Weighted clusters for the spin-1 Heisenberg model on a 4/9-depleted body-centred cubic lattice, J = (1, 0.8)

Spins 1 sit on an infinite body-centred cubic lattice with 4/9 of its sites removed. Its 3D cell has five sites (A, B1 to B4), and B3(−1,0,0) is B3 shifted by (−1,0,0) cells. Each cell's twelve bonds form two symmetry classes:
class 1, J₁ = 1: B1–B3, B1–B3(−1,0,0), B2–B4, B2–B4(−1,0,0) (making chains)
class 2, J₂ = 0.8: A–B1, A–B1(1,0,0), A–B2, A–B2(−1,0,0), A–B3(0,−1,0), A–B3(−1,−1,0), A–B4(0,0,−1), A–B4(−1,0,−1) (making one-dimensional strands)
H = Σ J Sᵢ·Sⱼ counts each bond once, with ħ = 1. Bound the ground-state energy per site, e.

Bounds are rounded outwards (lower ones down, upper ones up). Unless stated otherwise, gaps and percentages come from the printed numbers.

Let c₁, c₂ be the means of ⟨S·S⟩ over each class. Then e = 0.8 c₁ + 1.28 c₂. Adding angular momenta shows 2c₁ + 2c₂ ≥ −5 on a four-arm star (B1, A, B3, A(−1,0,0), B3(−1,0,0)) and 8c₂ ≥ −9 on an eight-arm star. Multiplying by 0.4 and 0.06 and summing gives e ≥ −2.5400.

Any state bounds e from above. These repeat a unit along the given cell vectors, perhaps with commuting or disjoint gates on top, so that interval arithmetic can evaluate them on the infinite lattice.
optimized unit | repeated by | e ≤
ten unentangled spins | (1,1,−1) (1,0,0) (0,1,1) | −2.08 + 10⁻⁶
ten spins with 24 commuting gates exp(−iθSᶻSᶻ), one a bond, in local axes | (1,1,−1) (1,0,0) (0,1,1) | −2.3062
two 10-site clusters | (2,0,0) (1,1,−1) (0,1,1) | −2.2222
two 10-site clusters joined by six 3-site gates | (2,0,0) (1,−1,−1) (0,1,−1) | −2.2977

For Anderson's cluster bound, spread one cell's total couplings, 4 for c₁ and 6.4 for c₂, over the matching terms in a cluster, to make an operator W. Averaged over its symmetry copies, ⟨W⟩ = 5e in the ground state, so e ≥ λ/5 for its lowest eigenvalue λ. The weights can be tuned, and other terms added with weights that cancel over equivalent places, since neither changes that average. These are six of 39 clusters tried with tuned weights, each the best trade-off of bound and simplicity in its size range, except IV, picked as a weaker contrast:
I, B1 with three of its four neighbours: B1, A(−1,0,0), A, B3(−1,0,0)
II, B1 with its four neighbours: B1, A, A(−1,0,0), B3, B3(−1,0,0)
III, B1 with its four neighbours and two further sites: B1, A, A(−1,0,0), B3, B3(−1,0,0), B2(−1,0,0), B4(−1,0,−1)
IV, a square with two of its twelve neighbours and one further site: A, B1, B3, B1(1,0,0), B3(0,−1,0), B3(−1,−1,0), B1(0,−1,0)
V, a class-2 square with four of its 14 neighbours: A, B1, A(−1,0,0), B2(−1,0,0), B3, B3(−1,0,0), B4(−1,0,0), B4(−2,0,0)
VI, B1 with its four neighbours and five further sites: B1, A, A(−1,0,0), B3(−1,−1,0), B3, B3(−1,0,0), B1(1,0,0), B1(−1,0,0), B2(−1,0,0), B4(−1,0,−1)

The table has certified lower bounds on e, with the number of free weights in brackets. The gap is from a row's best bound to the best trial state's energy, relative to that energy's magnitude, 2.3062.
cluster | sites | bonds by class | equal weights | tuned weights | added pair terms | added four-site terms | gap | seconds
I | 4 | 1+2 | −2.7810 | −2.7810 (1) | −2.7810 (2) | none free | 21% | 0.1
II | 5 | 2+2 | −2.6269 | none free | none free | none free | 14% | <0.1
III | 7 | 2+6 | −2.7304 | −2.6090 (1) | −2.6090 (2) | none free | 13% | 0.4
IV | 7 | 4+4 | −2.7175 | none free | none free | none free | 18% | <0.1
V | 8 | 4+4 | −2.5824 | none free | none free | none free | 12% | 0.1
VI | 10 | 4+10 | −2.6124 | −2.5404 (4) | −2.5172 (14) | not run | 9.1% | 17
On VI, tuned weights close 24% of the gap from −2.6124 and added pair terms 7.6%. The 5 sites of II beat the 7 of IV by 0.0906.

Number the sites of VI from 1 to 10. Each row's terms share its weight evenly.
for | terms | equal weight | mean in a ground state of that W | tuned weight
c₁ | 1–5, 1–6 | 2 | −1.256 | 3.4
c₁ | 5–7, 6–8 | 2 | −1.567 | 0.6
c₂ | 1–2, 1–3 | 1.28 | −1.046 | 3.2
c₂ | 2–4, 3–4 | 1.28 | −1.218 | 0.8
c₂ | 2–7, 3–8 | 1.28 | −1.094 | 0.8
c₂ | 2–9, 2–10, 3–9, 3–10 | 2.56 | −1.218 | 1.6
Equal weights let c₁ be −1.567 on 5–7 but −1.256 on the equivalent 1–5. Tuning gives these two terms the weights 0.30 and 1.7, and both means become −1.294 in a mixture of the tuned W's lowest states. For total Sᶻ = 0, 1, 2, 3, 4, W's lowest levels are −12.7022, −12.7022, −12.7022, −12.1294, −11.3240, and no other sector goes below the least of them. With these rounded weights, interval Cholesky factorization proves W ≥ −12.7023, so e ≥ −2.5405. The table's −2.5404 comes from a separate certificate, with the weights tuned to seven decimals.

That optimum still tells apart operators that the lattice makes equivalent. Added terms equalize the sets (a), (b) and (c) in turn, each the best of up to four tried, using three of the ten further free weights.
set | added terms | mean just before its turn | weight
(a) | S·S on 1–7, 1–8 | 0.921 | −1.14
(a) | S·S on 5–6 | 0.974 | 1.14
(b) | S·S on 1–9, 1–10 | 0.921 | −0.77
(b) | S·S on 4–9, 4–10 | 1.000 | 0.77
(c) | S·S on 1–4 | 0.899 | −0.38
(c) | S·S on 9–10 | 1.000 | 0.38
The six earlier weights are now 3.79, 0.21, 3.21, 0.83, 0.71, 1.65. With this rounding, W ≥ −12.5912, so e ≥ −2.5183, a gain of 0.0222. With unrounded weights, the three steps bring 42%, 32% and 26% of the gain. The table's −2.5172 comes from a separate certificate, with all 14 free weights tuned to seven decimals.

The best lower bound is the table's entry for VI with added pair terms, whose certificate isn't printed. So −2.5172 ≤ e ≤ −2.3062, which is 0.2262 to 0.4372 below the unentangled state's −2.08. Quantum Monte Carlo on 800 sites at temperature 1/20 gives an uncertified −2.3447 ± 0.0005, 82% of the way from the lower bound to the upper.
uncertified mean | optimum of cluster VI | best trial state | difference × coefficient in e
c₁ | −1.2790 | −1.1935 | 0.0684
c₂ | −1.1671 | −1.0558 | 0.1425
The last column adds up to 0.2109, which differs from cluster VI's gap of 0.2110 owing to rounding.

Reusing cluster V, without added terms, at other values of J₂ gives these bounds, beside its uncertified means:
J₂ | e ≥ | c₁ | c₂
0.2 | −1.4473 | −1.42 | −0.97
0.4 | −1.7910 | −1.32 | −1.15
0.6 | −2.1757 | −1.23 | −1.24
1 | −3.0030 | −1.09 | −1.33
1.2 | −3.4332 | −1.04 | −1.36
1.6 | −4.3136 | −0.94 | −1.39
Used as a trial state at another J₂, the original ground state has energy e + (1.6 c₂)(J₂ − 0.8), which can't be below that row's bound. Since e ≤ −2.3062, J₂ = 1.6 gives c₂ ≥ (−4.3136 + 2.3062)/1.28 ≥ −1.569 and J₂ = 0.2 gives c₂ ≤ (−1.4473 + 2.3062)/(−0.96) ≤ −0.894.